Quantum energy of a crystal with the Lieb structure at T = 1/4

An infinite planar crystal has lattice vectors (2, 0) and (0, 2), with A of mass 3 at (0, 0) and B of mass 1 at (1, 0), (0, 1). Each pair along a unit vector n has energy ½κ(n·(u − u′))² in its in-plane displacements, with κ = 4 at distance 1 and κ = 1 at distance √2. With ħ and Boltzmann's constant 1, bound W, the excess of the quantum over the classical mean energy per mode.

Bounds are rounded outwards (lower ones down, upper ones up), and the gaps between them come from the printed numbers.

W is the mean of g = T(y coth y − 1), y = 2√x, over the eigenvalues x = ω² of D, the matrix of force constants with each row divided by the mass of its site. As a sum of 2Tx/(x + ν²) over Matsubara frequencies ν, g(x) has derivatives of alternating sign. Since (a − b)² ≤ 2a² + 2b² for each spring, x is at most twice the highest ω² of one atom with the rest clamped, so x ≤ 20.

Site A has four springs of 4 to mass 1, so its own block of D has eigenvalues 8/3, 8/3 and it adds to tr D² 2×(8/3)² + 4×16/3 = 320/9.
Each of the two sites B has two springs of 4 to mass 3 and four springs of 1 to mass 1, so its own block of D has eigenvalues 2, 10 and it adds to tr D² 2² + 10² + 2×16/3 + 4×1 = 356/3.

For k = 0, 1, …, the moments mₖ = ⟨xᵏ⟩ begin 1, 44/9, 1228/27, 40616/81, 1403980/243, 49294904/729. The means of (20 − x)xᵏ begin 136/9, 1412/27, 33064/81, 1032980/243, 34943896/729.

A Gauss, Radau or Lobatto rule replaces the spectrum by a few weighted nodes with the same moments up to order K, fixing none, one or both ends of x's range as nodes. The others are the roots of a polynomial that is orthogonal under the weight which vanishes at those ends. The rule integrates a Hermite interpolant of g, whose remainder has one sign, so rules with a node at 0 give lower bounds and the others upper bounds.
K = 1: Lobatto gives (34/45) g(0) + (11/45) g(20), so W ≥ 0.485.
   Gauss gives g(44/9), so W ≤ 0.856.
K = 2: Radau gives (437/921) g(0) + (484/921) g(307/33), so W ≥ 0.670.
   Radau gives 0.91365 g(353/102) + (437/5061) g(20) ≈ 0.6224 + 0.1715, so W ≤ 0.794.
K = 3: Lobatto gives 0.4206 g(0) + 0.54942 g(7.8055) + 0.03002 g(20) ≈ 0 + 0.6302 + 0.0596, so W ≥ 0.689.
   Gauss, from the roots of 1311x² − 16954x + 23260, gives 0.6607 g(1.560) + 0.3393 g(11.37) ≈ 0.2531 + 0.4872, so W ≤ 0.741.
K = 4: Radau, from the roots of 17445x² − 247889x + 516861, gives 0.1903 g(0) + 0.4994 g(2.539) + 0.3103 g(11.67) ≈ 0 + 0.274 + 0.452, so W ≥ 0.726.
   Radau, from the roots of 156435x² − 1954144x + 2537081, gives 0.6457 g(1.472) + 0.35055 g(11.020) + 0.003780 g(20) ≈ 0.2364 + 0.4942 + 0.0075, so W ≤ 0.739.
K = 5: Lobatto, from the roots of x² − 13.8559x + 26.8661, gives 0.1667 g(0) + 0.51364 g(2.3312) + 0.318810 g(11.5247) + 0.0008650 g(20) ≈ 0 + 0.2655 + 0.4614 + 0.0017, so W ≥ 0.7286.
   Gauss, from the roots of 2656359x³ − 47748384x² + 208052269x − 177460852, gives 0.53920 g(1.1255) + 0.171742 g(5.01615) + 0.289057 g(11.8335) ≈ 0.15955 + 0.14944 + 0.42491, so W ≤ 0.7339.

Gaps are relative to the last row's midpoint, W ≈ 0.732, and some odd K are skipped.
K | W ≥ | W ≤ | gap/W
6 | 0.7307 | 0.7332 | 0.34%
7 | 0.73096 | 0.73187 | 0.12%
8 | 0.73155 | 0.73182 | 0.037%
10 | 0.731655 | 0.731710 | 0.0075%
12 | 0.7316751 | 0.7316827 | 0.0010%
14 | 0.7316779 | 0.7316796 | 0.00023%
15 | 0.73167804 | 0.73167865 | 8.3×10⁻⁵%
These rules and 18 exact moments took 0.2 s. The Wigner–Kirkwood series begins with about 1.630 − 4.043 + 16.98 − 78.26 ≈ −63.69, with growing terms. At K = 8, knowing only x ≤ 40 gives W ≤ 0.73185, and having no ceiling W ≤ 0.73187, which multiply the gap by 1.1 and 1.2.

Taking diagonal elements on B alone, with moments 1, 6, 178/3, 5948/9, 205570/27, 7204148/81, …, bounds its kinetic energy per coordinate: 0.55299733 ≤ ⟨p²/2m⟩ ≤ 0.55299762, where classically it is 1/8.